Testing twelve moments of two boson modes

The a are boson annihilation operators. Does any state have these means?
  (a) ⟨a₁†a₁⟩ = 0.5, ⟨a₂†a₁⟩ = 0.2, ⟨a₂†a₂⟩ = 0.5, ⟨a₂†a₂²⟩ = 0.2, ⟨a₁†a₁a₂⟩ = 0, ⟨a₁†²a₁²⟩ = 0.4, ⟨a₂†a₁a₂⟩ = 0.3, ⟨a₂†²a₂²⟩ = 0.4, ⟨a₁†a₁a₂²⟩ = 0, ⟨a₂†a₁a₂²⟩ = 0, ⟨a₁†a₂†a₁²⟩ = 0.4, ⟨a₁†a₂†a₁a₂⟩ = 0
  (b) ⟨a₁†a₁⟩ = 1.34, ⟨a₂†a₁⟩ = 0.22, ⟨a₂†a₂⟩ = 0.08, ⟨a₂†a₂²⟩ = 0, ⟨a₁†a₁a₂⟩ = −0.22, ⟨a₁†²a₁²⟩ = 1.44, ⟨a₂†a₁a₂⟩ = 0.04, ⟨a₂†²a₂²⟩ = 0.1, ⟨a₁†a₁a₂²⟩ = 0, ⟨a₂†a₁a₂²⟩ = 0, ⟨a₁†a₂†a₁²⟩ = 0.24, ⟨a₁†a₂†a₁a₂⟩ = 0.04
  (c) ⟨a₁†a₁⟩ = 1.44, ⟨a₂†a₁⟩ = −0.2, ⟨a₂†a₂⟩ = 0.42, ⟨a₂†a₂²⟩ = 0.24, ⟨a₁†a₁a₂⟩ = 0, ⟨a₁†²a₁²⟩ = 1.34, ⟨a₂†a₁a₂⟩ = −0.1, ⟨a₂†²a₂²⟩ = 0.26, ⟨a₁†a₁a₂²⟩ = 0.5, ⟨a₂†a₁a₂²⟩ = 0.2, ⟨a₁†a₂†a₁²⟩ = 0.2, ⟨a₁†a₂†a₁a₂⟩ = 0.1
  (d) ⟨a₁†a₁⟩ = 0.8, ⟨a₂†a₁⟩ = 0.42, ⟨a₂†a₂⟩ = 0.52, ⟨a₂†a₂²⟩ = 0.1, ⟨a₁†a₁a₂⟩ = 0.1, ⟨a₁†²a₁²⟩ = 0.64, ⟨a₂†a₁a₂⟩ = 0.34, ⟨a₂†²a₂²⟩ = 0.1, ⟨a₁†a₁a₂²⟩ = 0, ⟨a₂†a₁a₂²⟩ = −0.1, ⟨a₁†a₂†a₁²⟩ = 0.32, ⟨a₁†a₂†a₁a₂⟩ = 0.16

(a) For A = x₁·a₂ + x₂·a₁†a₁ + x₃·a₁†a₂ + x₄·a₂² with real x, every state has ⟨A†A⟩ = xᵀMx ≥ 0. Here Mᵢⱼ is the real part of ⟨Oᵢ†Oⱼ⟩, for the operators O in A. The given means are real, so the adjoint of each operator has the same mean:
  M₁₁ = ⟨a₂†a₂⟩; M₁₂ = ⟨a₁†a₁a₂⟩; M₁₃ = ⟨a₂†a₁a₂⟩; M₁₄ = ⟨a₂†a₂²⟩
  M₂₂ = ⟨a₁†a₁⟩ + ⟨a₁†²a₁²⟩; M₂₃ = ⟨a₂†a₁⟩ + ⟨a₁†a₂†a₁²⟩; M₂₄ = ⟨a₁†a₁a₂²⟩
  M₃₃ = ⟨a₂†a₂⟩ + ⟨a₁†a₂†a₁a₂⟩; M₃₄ = ⟨a₂†a₁a₂²⟩
  M₄₄ = ⟨a₂†²a₂²⟩
With the given numbers, M = [[0.5, 0, 0.3, 0.2], [0, 0.9, 0.6, 0], [0.3, 0.6, 0.5, 0], [0.2, 0, 0, 0.4]]. No principal 2 × 2 minor is negative. Completing squares,
  10xᵀMx = (x₁ + 2x₄)² + (3x₂ + 2x₃)² + (3x₁ + x₃)² − 5x₁².

The squared forms are independent, so a negative coefficient makes xᵀMx negative for some x, and no state has these means. For example, A = a₂ − 2a₁†a₂ + a₁†a₁ demands −4⟨a₂†a₁⟩ + ⟨a₁†a₁⟩ + 5⟨a₂†a₂⟩ − 4⟨a₂†a₁a₂⟩ + 2⟨a₁†a₁a₂⟩ + 4⟨a₁†a₂†a₁a₂⟩ − 4⟨a₁†a₂†a₁²⟩ + ⟨a₁†²a₁²⟩ ≥ 0, but −4·0.2 + 0.5 + 5·0.5 − 4·0.3 − 4·0.4 + 0.4 = −0.2.

(b) With the given numbers, M = [[0.08, −0.22, 0.04, 0], [−0.22, 2.78, 0.46, 0], [0.04, 0.46, 0.12, 0], [0, 0, 0, 0.1]]. Completing squares,
  50xᵀMx = 5x₄² + (1/4)(4x₁ − 11x₂ + 2x₃)² + (1/20)(57x₂ + 10x₃)² − (537/10)x₂².

No state has these means: A = 3a₂ − 3a₁†a₂ + a₁†a₁ demands −6⟨a₂†a₁⟩ + ⟨a₁†a₁⟩ + 18⟨a₂†a₂⟩ − 18⟨a₂†a₁a₂⟩ + 6⟨a₁†a₁a₂⟩ + 9⟨a₁†a₂†a₁a₂⟩ − 6⟨a₁†a₂†a₁²⟩ + ⟨a₁†²a₁²⟩ ≥ 0, but −6·0.22 + 1.34 + 18·0.08 − 18·0.04 + 6·(−0.22) + 9·0.04 − 6·0.24 + 1.44 = −0.22.

(c) With the given numbers, M = [[0.42, 0, −0.1, 0.24], [0, 2.78, 0, 0.5], [−0.1, 0, 0.52, 0.2], [0.24, 0.5, 0.2, 0.26]]. Completing squares,
  50xᵀMx = (1/139)(139x₂ + 25x₄)² + (1/21)(21x₁ − 5x₃ + 12x₄)² + (18/86597)(695x₃ + 89x₄)² − (20183/267)x₃².

No state has these means: A = 2a₂ + a₁†a₂ + a₁†a₁ − 3a₂² demands 2⟨a₂†a₁⟩ + ⟨a₁†a₁⟩ + 5⟨a₂†a₂⟩ + 4⟨a₂†a₁a₂⟩ + 4⟨a₁†a₁a₂⟩ − 12⟨a₂†a₂²⟩ − 6⟨a₂†a₁a₂²⟩ − 6⟨a₁†a₁a₂²⟩ + ⟨a₁†a₂†a₁a₂⟩ + 2⟨a₁†a₂†a₁²⟩ + ⟨a₁†²a₁²⟩ + 9⟨a₂†²a₂²⟩ ≥ 0, but 2·(−0.2) + 1.44 + 5·0.42 + 4·(−0.1) − 12·0.24 − 6·0.2 − 6·0.5 + 0.1 + 2·0.2 + 1.34 + 9·0.26 = −0.16.

(d) With the given numbers, M = [[0.52, 0.1, 0.34, 0.1], [0.1, 1.44, 0.74, 0], [0.34, 0.74, 0.68, −0.1], [0.1, 0, −0.1, 0.1]]. Completing squares,
  50xᵀMx = 5(x₁ − x₃ + x₄)² + (1/21)(21x₁ + 5x₂ + 22x₃)² + (1/2625)(667x₂ + 125x₃)² − (12334/125)x₂².

No state has these means: A = a₂ − 2a₁†a₂ + a₁†a₁ − 2a₂² demands −4⟨a₂†a₁⟩ + ⟨a₁†a₁⟩ + 5⟨a₂†a₂⟩ − 4⟨a₂†a₁a₂⟩ + 2⟨a₁†a₁a₂⟩ − 4⟨a₂†a₂²⟩ + 8⟨a₂†a₁a₂²⟩ − 4⟨a₁†a₁a₂²⟩ + 4⟨a₁†a₂†a₁a₂⟩ − 4⟨a₁†a₂†a₁²⟩ + ⟨a₁†²a₁²⟩ + 4⟨a₂†²a₂²⟩ ≥ 0, but −4·0.42 + 0.8 + 5·0.52 − 4·0.34 + 2·0.1 − 4·0.1 + 8·(−0.1) + 4·0.16 − 4·0.32 + 0.64 + 4·0.1 = −0.24.